Ground-state bootstrap of coupled anharmonic modes

On the whole of ℝ², with ħ = 1, H = ½(p_x² + p_y²) + V and
  V = 0.5x² + 0.5x⁴ + y⁴ + 0.5xy + 0.5xy² − 0.1y.
Bound the ground energy E₀ on both sides.

Bounds, including derived ones, are rounded outwards (lower ones down, upper ones up). Widths and growth factors come from the printed numbers, and keep two significant digits.

The partial derivatives of V are
  V_x = 2x³ + 0.5y² + x + 0.5y
  V_y = 4y³ + xy + 0.5x − 0.1
Stationarity, ⟨[H, O]⟩ = 0, gives
  O = xp_x: ⟨p_x²⟩ = 2⟨x⁴⟩ + 0.5⟨xy²⟩ + ⟨x²⟩ + 0.5⟨xy⟩
  O = yp_y: ⟨p_y²⟩ = 4⟨y⁴⟩ + ⟨xy²⟩ + 0.5⟨xy⟩ − 0.1⟨y⟩
  O = p_x: 2⟨x³⟩ + 0.5⟨y²⟩ + ⟨x⟩ + 0.5⟨y⟩ = 0
  O = p_y: 4⟨y³⟩ + ⟨xy⟩ + 0.5⟨x⟩ − 0.1 = 0
So E₀ = ⟨ε⟩, with ε = 1.5x⁴ + 3y⁴ + 1.25xy² + x² + xy − 0.15y.

Every state has ⟨O†O⟩ ≥ 0, and the ground state also has ⟨O†[H, O]⟩ ≥ 0, as O cannot lower its energy. For O = ∂_x + W, with a polynomial W, these are ⟨P⟩ ≥ 0 and ⟨N⟩ ≥ 0, where
  P = xV_x + W² − W_x, N = ½V_xx − 2WV_x + 0.5|∇W|², and likewise in the other variables.

From below:
  O = ∂_x + 1.3x + 0.2y − 0.1x² + 0.4y²: P₁ = 2.01x⁴ − 0.08x²y² + 0.16y⁴ − 0.26x³ − 0.04x²y + 1.54xy² + 0.16y³ + 2.69x² + 1.02xy + 0.04y² + 0.2x − 1.3
  O = ∂_y − 0.1 + 0.2x + 1.2y + 0.1y²: P₂ = 4.01y⁴ + 1.04xy² + 0.24y³ + 0.04x² + 0.98xy + 1.42y² − 0.04x − 0.54y − 1.19
  ε − 0.5P₁ − 0.5P₂ = 0.495x⁴ + 0.04x²y² + 0.915y⁴ + 0.13x³ + 0.02x²y − 0.04xy² − 0.2y³ − 0.365x² − 0.73y² − 0.08x + 0.12y + 1.245
This equals 0.96 + vᵀGv, where the positive pivots of G's Gaussian elimination show that it is a sum of squares:
  v = (y², x², y, x, 1), G = [0.915, 0.02, −0.1, −0.02, −0.39; 0.02, 0.495, 0.01, 0.065, −0.21; −0.1, 0.01, 0.05, 0, 0.06; −0.02, 0.065, 0, 0.055, −0.04; −0.39, −0.21, 0.06, −0.04, 0.285], pivots ≈ 0.92, 0.49, 0.039, 0.046, 0.015
Hence E₀ ≥ 0.96.

From above:
  O = ∂_x + 2.1x: N₃ = −8.4x⁴ − 2.1xy² − 1.2x² − 2.1xy + 2.705
  O = ∂_y + 2.7y: N₄ = −21.6y⁴ − 5.4xy² − 2.7xy + 6y² + 0.5x + 0.54y + 3.645
  −ε − 0.25N₃ − 0.18N₄ − 0.02V_x − 0.02V_y = 0.6x⁴ + 0.888y⁴ − 0.04x³ + 0.247xy² − 0.08y³ − 0.7x² − 0.009xy − 1.09y² − 0.12x + 0.0428y − 1.33035
This equals −1.91 + vᵀGv:
  v = (y², x², y, x, 1), G = [0.888, 0, −0.04, 0.1235, −0.55; 0, 0.6, 0, −0.02, −0.36; −0.04, 0, 0.01, −0.0045, 0.0214; 0.1235, −0.02, −0.0045, 0.02, −0.06; −0.55, −0.36, 0.0214, −0.06, 0.57965], pivots ≈ 0.89, 0.60, 0.0082, 0.0020, 0.0096
Hence E₀ ≤ 1.91.

Give weight 1 to x and y and weight 2 to each momentum. Both conditions, for all O up to a total weight, and stationarity, for products of two such O, form a semidefinite program in the moments. Its least and greatest ⟨H⟩ bound E₀, and its duals are checked exactly. The width between the bounds is relative to the zero-point energy, E₀ − min V ≈ 1.40.

constraints | free moments | lower | upper | width | seconds
⟨V⟩ with position moments only | 14 | −0.0531 | none | — | 0.01
weight 2, without ⟨O†[H, O]⟩ ≥ 0 | 11 | 1.03 | none | — | 0.03
weight 2 (8 operators) | 17 | 1.03 | 1.87 | 0.60 | 0.04
weight 3 (16 operators) | 35 | 1.3448 | 1.382 | 0.027 | 0.1
weight 4 (30 operators) | 52 | 1.347889 | 1.34847 | 4.2×10⁻⁴ | 0.5
weight 5 (50 operators) | 85 | 1.34790310 | 1.34790394 | 6.0×10⁻⁷ | 2
weight 6 (80 operators) | 115 | 1.34790313 | 1.34790314 | 7.1×10⁻⁹ | 11

Trial states give E₀ ≤ 1.3575 (Hartree product) and E₀ ≤ 1.34790314 (44 oscillator states a variable). The bootstrap's upper bound passes the first at weight 4.

With constraints left out at weight 4, each bound's distance from the opposite end of the best interval, [1.34790313, 1.34790314], grows by the factor in brackets:

restriction | lower | upper
no product of two momenta | 1.34778 (×8.7) | 1.34855 (×1.1)
no O above weight 2 mixes variables | 1.34777 (×9.4) | 1.3505 (×4.6)
⟨O†O⟩ only to weight 3 | 1.3453 (×180) | 1.359 (×20)
no O of weight 4 acts on x | 1.34715 (×53) | 1.3577 (×17)
no O of weight 4 acts on y | 1.3457 (×160) | 1.373 (×44)

The same constraints bound other means. The further columns are uncertified.

mean of | certified at weight 4 | a loose optimum at weight 2, without ⟨O†[H, O]⟩ ≥ 0 | Hartree product state
x | [−0.06444, −0.06409] | −0.068 | −0.063
y | [0.05106, 0.05170] | 0.041 | 0.044
x² | [0.31300, 0.31337] | 0.39 | 0.31
y² | [0.29440, 0.29534] | 0.41 | 0.29
xy | [−0.03223, −0.03192] | −0.068 | −0.0028
x⁴ | [0.27200, 0.27231] | 0.16 | 0.27
p_x² | [0.82676, 0.82704] | 0.66 | 0.83

The covariance of x and y is in [−0.02896, −0.02858], so they are anticorrelated. The variance of x is at least 0.308, so the dipole sum rule makes its polarizability at least 4 × 0.308² ≥ 0.379. The harmonic approximation min V + ½Σω, with min V ≈ −0.053 and ω ≈ 0.90, 1.68, gives 1.237, which is provably too low.